Is the CCSD density matrix that of any state? Singlet difluorocarbene (CF₂) with F1–C–F2 at 150°, (10e, 8o)

The model geometry, chosen for the singlet, is C2v, with these bond lengths in Å: each C–F 1.29. Angle: F1–C–F2 105°. From there the angle F1–C–F2 is set to 150°. H is the Coulomb Hamiltonian of 10 electrons in the 8 natural orbitals of a ¹A₁ CASSCF/cc-pVDZ solution, with 7 inner orbitals (4 a₁, 3 b₂) kept full. This finite model is defined by its integrals in double precision, and its lower bounds say nothing about the continuum.

Orbitals (C2v labels; main atomic weights):
1 (b₁): π(C–F); F 2p 82%, C 2p 18%
2 (a₂): nonbonding π; F 2p 100%
3 (a₁): σ(C–F); F 2p 66%, C 2s 26%
4 (b₂): σ(C–F); F 2p 76%, C 2p 21%
5 (a₁): on C; C 2p 45%, C 2s 41%
6 (b₁): π*(C–F); C 2p 82%, F 2p 17%
7 (a₁): σ*(C–F); C 2p 37%, F 2p 26%, C 2s 25%
8 (b₂): σ*(C–F); C 2p 54%, F 2p 18%, non-valence 17%

The determinant Φ with occupations |22222000⟩ lies at −236.5328 hartree. E is H's lowest singlet eigenvalue, in millihartree (mEh) from there, and −E will be called the correlation energy. Which positivity conditions do the CCSD moments break, and does that take the CCSD energy below E?

Energy bounds are rounded outwards (lower ones down, upper ones up), and the Hartree–Fock, MP2, CCSD and CCSD(T) energies towards E. The bounds' gaps, and the percentages that follow, come from the printed numbers.

⟨H⟩ is linear in the one- and two-electron density matrices (the moments), so its minimum under conditions that every state obeys is a lower bound, here certified in interval arithmetic. The minimizing moments are called the optimum. With annihilators a, occupations n = a†a and their total N, ⟨B†B⟩ ≥ 0 for any linear combination B of monomials aa (D), a†a† (Q) or a†a (G). For aaa (T1) or a†aa (T2), the three-electron terms cancel in ⟨B†B + BB†⟩ ≥ 0. The moments are spin-invariant, and obey the sum rules ⟨X(N − 10)⟩ = ⟨XS_z⟩ = 0 for X = 1 or a†a.

Full CI (318 ¹A₁ functions) gives a state Ψ with the leading weights |22222000⟩ 0.919, |22220200⟩ 0.037, |21212110⟩ 0.0059, |22112011⟩ 0.0057, |22022020⟩ 0.0037, |12122110⟩ 0.0036. Ψ proves E ≤ −109.206 and is numerically exact, so a lower bound's gap to that is its own slack. MP2, CCSD (iterated from the CISD amplitudes) and CCSD(T) are floating-point values for the same H, on the restricted Hartree–Fock solution that Φ relaxes to. Its HOMO–LUMO gap is 0.52 hartree. In mEh from Φ, it lies at −2.761, MP2 at −79.095, CCSD at −106.155 and CCSD(T) at −108.619.

The CCSD moments are symmetrized matrix elements between its left (Λ) and right states. They obey the sum rules and give its energy, but since the two states differ, squares need not be positive. Like the optima, they are uncertified. In this selection, n with no arrow counts both spins, and S is an orbital's spin.
rounded mean of | Ψ | CCSD | DQG+T1+T2 | DQG
n₁ | 1.987 | 1.989 | 1.986 | 1.984
n₂ | 1.986 | 1.990 | 1.986 | 1.984
n₃ | 1.976 | 1.977 | 1.975 | 1.972
n₄ | 1.972 | 1.974 | 1.972 | 1.971
n₅ | 1.913 | 1.914 | 1.912 | 1.900
n₆ | 0.106 | 0.100 | 0.107 | 0.121
n₇ | 0.039 | 0.036 | 0.040 | 0.044
n₈ | 0.021 | 0.020 | 0.022 | 0.024
a†₆↑a†₆↓a₅↓a₅↑ | −0.188 | −0.188 | −0.189 | −0.194
a†₇↑a†₇↓a₃↓a₃↑ | −0.062 | −0.061 | −0.063 | −0.076
a†₇↑a†₇↓a₄↓a₄↑ | −0.055 | −0.055 | −0.055 | −0.047
S₂·S₆ | −0.007 | −0.006 | −0.007 | −0.007
S₇·S₈ | −0.006 | −0.006 | −0.006 | −0.005

An eigenvalue is the least value of a condition's mean square over B with coefficients of norm 1. For the CCSD moments:
condition | eigenvalue | its operator B
D | −0.00002 | 0.99 a₈↓a₈↑ + …
Q | −0.00008 | 0.51 a†₁↑a†₁↓ − 0.45 a†₃↑a†₅↓ + 0.45 a†₃↓a†₅↑ + 0.41 a†₂↑a†₂↓ + 0.32 a†₃↑a†₃↓ + …
G | −0.00006 | 0.50 a†₁↑a₆↑ + 0.50 a†₁↓a₆↓ − 0.37 a†₄↑a₈↑ − 0.37 a†₄↓a₈↓ + 0.34 a†₃↑a₇↑ + …
T1 | −0.00005 | 0.47 a₇↓a₇↑a₁↑ + 0.41 a₈↓a₇↑a₂↑ + 0.38 a₈↓a₈↑a₁↑ − 0.37 a₈↑a₇↓a₂↑ + 0.31 a₈↓a₆↑a₄↑ + …
T2 | −0.00020 | 0.44 n₆↓a₆↑ + 0.33 a†₄↑a₇↑a₂↑ − 0.29 a†₃↑a₇↑a₁↑ + 0.28 a†₄↓a₇↓a₂↑ + 0.27 a†₄↑a₈↑a₁↑ + …

CCSD violates Q, for example on orbitals 1 [π(C–F)], 3 [σ(C–F)], 5 [on C] and 6 [π*(C–F)]. Take B₁ = a†₆↑a†₆↓, B₂ = a†₃↑a†₅↓ and B₃ = a†₁↑a†₁↓.
rounded mean of | Ψ | CCSD
B₁†B₁ = (1−n₆↑)(1−n₆↓) = 1 − n₆↑ − n₆↓ + n₆↑n₆↓ | 0.937981 | 0.942237
B₂†B₂ = (1−n₃↑)(1−n₅↓) = 1 − n₃↑ − n₅↓ + n₃↑n₅↓ | 0.002088 | 0.001691
B₃†B₃ = (1−n₁↑)(1−n₁↓) = 1 − n₁↑ − n₁↓ + n₁↑n₁↓ | 0.002060 | 0.001576
B₁†B₂ = a₆↓a₆↑a†₃↑a†₅↓ = a†₃↑a†₅↓a₆↓a₆↑ | 0.028465 | 0.028988
B₁†B₃ = a₆↓a₆↑a†₁↑a†₁↓ = a†₁↑a†₁↓a₆↓a₆↑ | −0.041324 | −0.037237
B₂†B₃ = a₅↓a₃↑a†₁↑a†₁↓ = a†₁↑a†₁↓a₅↓a₃↑ | −0.000947 | −0.000816
For B = B₁ − 8B₂ + 19B₃, the last column gives ⟨B†B⟩ = 0.942237 + 64×0.001691 + 361×0.001576 − 16×0.028988 − 38×0.037237 + 304×0.000816 = −0.011353, against 0.077409 in Ψ.

CCSD violates G, for example on orbitals 1 [π(C–F)], 4 [σ(C–F)], 6 [π*(C–F)] and 8 [σ*(C–F)]. Take B₁ = a†₆↑a₄↓, B₂ = a†₄↑a₆↓ and B₃ = a†₁↑a₈↓.
rounded mean of | Ψ | CCSD
B₁†B₁ = n₄↓(1−n₆↑) = n₄↓ − n₄↓n₆↑ | 0.936309 | 0.939271
B₂†B₂ = (1−n₄↑)n₆↓ = n₆↓ − n₄↑n₆↓ | 0.003409 | 0.002280
B₃†B₃ = (1−n₁↑)n₈↓ = n₈↓ − n₁↑n₈↓ | 0.001159 | 0.000964
B₁†B₂ = a†₄↓a₆↑a†₄↑a₆↓ = −a†₄↑a†₄↓a₆↓a₆↑ | 0.001922 | 0.002706
B₁†B₃ = a†₄↓a₆↑a†₁↑a₈↓ = −a†₁↑a†₄↓a₈↓a₆↑ | 0.029932 | 0.029020
B₂†B₃ = a†₆↓a₄↑a†₁↑a₈↓ = −a†₁↑a†₆↓a₈↓a₄↑ | 0.000472 | 0.000505
For B = B₁ + 6B₂ − 31B₃, the last column gives ⟨B†B⟩ = 0.939271 + 36×0.002280 + 961×0.000964 + 12×0.002706 − 62×0.029020 − 372×0.000505 = −0.006873, against 0.164528 in Ψ.

The lower bounds L are:
conditions | L | gap over −E | seconds
DQ | −379.031 | 247% | 0.1
DQG | −116.929 | 7.1% | 0.2
DQG+T1 | −113.794 | 4.2% | 0.5
DQG+T1+T2 | −109.637 | 0.39% | 3.0
Each comes with an identity ⟨H⟩ − L = a sum of squares, which holds for any moments that obey the sum rules. Split by condition, the certificates found give, in mEh:
certificate | moments | D | Q | G | T1 | T2 | rounding | ⟨H⟩ − L
DQ | Ψ | 88.673 | 181.151 | – | – | – | 0.001 | 269.825
DQ | CCSD | 85.160 | 187.716 | – | – | – | 0.000 | 272.876
DQG | Ψ | 0.454 | 2.189 | 5.079 | – | – | 0.001 | 7.723
DQG | CCSD | 0.496 | 2.605 | 7.673 | – | – | 0.000 | 10.774
DQG+T1 | Ψ | 0.086 | 1.026 | 1.686 | 1.789 | – | 0.001 | 4.588
DQG+T1 | CCSD | 0.091 | 1.568 | 4.363 | 1.617 | – | 0.000 | 7.639
DQG+T1+T2 | Ψ | 0.000 | 0.017 | 0.131 | 0.000 | 0.282 | 0.001 | 0.431
DQG+T1+T2 | CCSD | 0.000 | 0.193 | 0.484 | 0.000 | 2.805 | 0.000 | 3.482

CCSD is at least 3.051 mEh above E (about 2.8% of −E), although no state has its moments. CCSD(T) is at least 0.587 mEh above E (about 0.54% of −E). MP2 is at least 30.111 mEh above E (about 28% of −E).